A ring of 15 squares around 1/6 of a flux quantum

· A B C ·
· D E F G
H I ○ J K
L M N O ·

A flux f = 1/6 threads the hole ○, and the lettered unit squares are field-free, with Neumann walls. Bound the lowest eigenvalue λ₁ of the continuum magnetic Laplacian.

Bounds, including those on the difference between two levels, are rounded outwards (lower ones down, upper ones up). Gaps and that difference come from the printed bounds.

For an upper bound, let ψ have constant modulus, and let its phase change only across the strips from the hole to the outside: N of length 1; BE, HI and JK of length 2. They add like resistors, to Σ1/length = 5/2, so λ₁ ≤ (π/3)²/(15×5/2) ≤ 0.0293.

From below, split ψ into its means on the squares and a remainder, which costs at least π². That gives 1/λ₁ ≤ 1/a + 1/π², where a is the lowest level of the squares' graph Laplacian, with the phase π/3 on MN. Less 0.0105, that matrix has these Gaussian pivots:

square | neighbours | diagonal | pivot
A | B D | 1.9895 | 1.990
B | A C E | 2.9895 | 2.487
C | B F | 1.9895 | 1.587
D | A E I | 2.9895 | 2.360
E | B D F | 2.9895 | 1.820
F | C E G J | 3.9895 | 2.394
G | F K | 1.9895 | 1.572
H | I L | 1.9895 | 1.990
I | D H M | 2.9895 | 1.806
J | F K O | 2.9895 | 2.431
K | G J | 1.9895 | 0.671
L | H M | 1.9895 | 1.339
M | I L N | 2.9895 | 1.150
N | M O | 1.9895 | 1.120
O | J N | 1.9895 | 0.0015

All 15 are positive, so a > 0.0105 and λ₁ ≥ 0.0104. On Crouzeix–Raviart triangles of diameter h:

h | edges | Liu's bound | linear Ritz | gap/Ritz | time
1 | 101 | 0.0118 | 0.0159 | 26% | 20 ms
1/2 | 382 | 0.0128 | 0.0145 | 12% | 30 ms
1/4 | 1484 | 0.01329 | 0.01394 | 4.7% | 60 ms
1/8 | 5848 | 0.01348 | 0.01374 | 1.9% | 0.2 s

Given Liu's bound on a higher level, Lehmann–Goerisch with quartic elements encloses two.

f | graph bound | given | λ₁ | λ₂ | strips' bound
1/16 | 0.00149 | λ₃ ≥ 0.558 | 0.001930 to 0.001931 | 0.3479 to 0.3481 | π²/2400 ≤ 0.00412
1/8 | 0.00597 | λ₃ ≥ 0.58 | 0.007689 to 0.007690 | 0.3247 to 0.3248 | π²/600 ≤ 0.0165
1/6 | 0.0104 | λ₃ ≥ 0.6 | 0.01360 to 0.01361 | 0.3048 to 0.3049 | 2π²/675 ≤ 0.0293
1/4 | 0.0234 | λ₃ ≥ 0.641 | 0.03018 to 0.03019 | 0.2608 to 0.2609 | π²/150 ≤ 0.0658
3/8 | 0.0501 | λ₃ ≥ 0.695 | 0.06475 to 0.06477 | 0.1961 to 0.1962 | 3π²/200 ≤ 0.149
7/16 | 0.0642 | λ₃ ≥ 0.711 | 0.08300 to 0.08301 | 0.1700 to 0.1701 | 49π²/2400 ≤ 0.202
1/2 | 0.0715 | λ₃ ≥ 0.717 | 0.09247 to 0.09248 | 0.1578 to 0.1579 | 2π²/75 ≤ 0.264

At f = 1/2 they avoid crossing by 0.0653 to 0.0655, and the lower quartic state has these probabilities, in percent and uncertified:

   · 10.9 11.1 11.2    ·
   ·  8.6  9.6  9.3  9.1
 4.7  4.7    ○  5.6  7.5
 3.6  2.0  0.2  1.9    ·